5 particles with the Coulomb repulsion 1/r in a periodic 3D cell

5 identical classical particles lie in a periodic cell of volume 5, which is the primitive cell of an fcc lattice. They and their images interact by v(r) = 1/r, in a uniform neutralizing background. Enclose e₀, the least value of the energy per particle e.

Bounds, including those on the frustration, are rounded outwards (lower ones down, upper ones up). Gaps come from the printed bounds.

The edges are 1.919, 1.919, 1.919, and the wave exp(2πik·x) with indices (n₁ n₂ n₃) has k² = q/7.368, where q = 3n₁² + 3n₂² + 3n₃² − 2n₁n₂ − 2n₁n₃ − 2n₂n₃. Take Ewald's split v = s + w with s = erfc(√π r)/r, and let a hat denote the Fourier transform. Then e = b + ½ Σ s(r) + ½ Σ m ŵ(k). The first sum is over a particle's partners and images, averaged over particles, and the second over k ≠ 0, with m = |Σ exp(2πik·x)|²/25. The constant is b = [−ŝ(0) − w(0)]/2 = −1.5. Both sums are nonnegative, and a particle's own images give 4.69×10⁻⁶, so e₀ ≥ −1.5000.

A Bravais lattice fits if its reciprocal basis has integer indices with determinant ±5. The best found are:
basis | q | first three r (partners) | ½ Σ s | ½ Σ m ŵ | e, at most
(1 −1 0) (2 1 1) (1 0 2) | 8, 8, 11 | 0.94 (2), 1.152 (6), 1.273 (6) | 0.03313 | 0.03503 | −1.4318
(1 0 1) (0 1 2) (1 2 0) | 4, 11, 11 | 0.858 (4), 1.214 (4), 1.487 (8) | 0.078 | 0.115 | −1.307
(1 0 0) (1 1 2) (1 3 1) | 3, 8, 19 | 0.665 (2), 1.016 (4), 1.33 (2) | 0.1667 | 0.2325 | −1.100
(1 0 1) (0 1 1) (3 3 1) | 4, 4, 27 | 0.543 (2), 1.086 (2), 1.384 (8) | 0.3274 | 0.2328 | −0.939
None of 304 numerical descents beats the first.

Following Delsarte and Yudin, move a function g(x) = Σ g_k cos(2πk·x)/5 from the first sum to the second. Both stay nonnegative if g lies below s summed over images and g_k ≥ −ŵ(k), and the bound rises by [g₀ − g(0)]/2. Linear programs find g, and Taylor bounds on boxes prove the inequality. Gaps are relative to the 0.0682 between b and the upper bound. Unused waves have g_k = 0, so their ½ Σ m ŵ is dropped, which is listed for the best trial on the same scale. The relaxed (dual) optimum can give an unused wave an impossible m ≤ −0.002, and the first with k² < 5.5 is named.
q up to | waves | lower bound | gap | dropped | violated | seconds
4 | 14 | −1.4738 | 62% | 51% | m(2 2 0) = −0.33 | 0.2
8 | 26 | −1.4545 | 33% | 8.8% | m(2 2 0) = −0.33 | 0.09
16 | 64 | −1.4409 | 13% | 0.19% | m(3 2 1) = −0.051 | 0.3
27 | 168 | −1.4408 | 13% | under 0.1% | – | 0.3
36 | 258 | no gain | – | under 0.1% | – | 0.2
So −1.4408 ≤ e₀ ≤ −1.4318.

Some waves of the best certificate, with m averaged over those related by symmetry (uncertified; 0 means zero within the solvers' tolerance):
indices | number | q | k | ŵ | ŵ + g_k | m, relaxed | m, trial
(1 1 1) | 8 | 3 | 0.638 | 0.218 | 0.214 | 0 | 0
(1 1 0) | 6 | 4 | 0.737 | 0.107 | 0.0969 | 0 | 0
(2 1 1) | 12 | 8 | 1.042 | 0.00968 | 0 | 0.39 | 0.50
(2 2 1) | 24 | 11 | 1.222 | 0.00196 | 0 | 0.38 | 0.25
(2 2 2) | 8 | 12 | 1.276 | 0.00117 | 0 | 0.013 | 0
(2 2 0) | 6 | 16 | 1.474 | 0.000160 | 0.0035 | 0 | 0
(3 2 2) | 24 | 19 | 1.606 | 3.74×10⁻⁵ | 0 | 0.062 | 0.25
(3 2 1) | 24 | 20 | 1.648 | 2.32×10⁻⁵ | 0.00023 | 0 | 0
(3 3 2) | 24 | 24 | 1.805 | 3.51×10⁻⁶ | 0 | 0.39 | 0.25
Over all waves, and from unrounded values, the trial's ½ Σ (ŵ + g_k) m is under 1% of the gap, and its pairs' s − g is the rest.

The infinite bcc crystal has e = −1.4442. This cell provably frustrates it, by between 0.0034 and 0.013 per particle.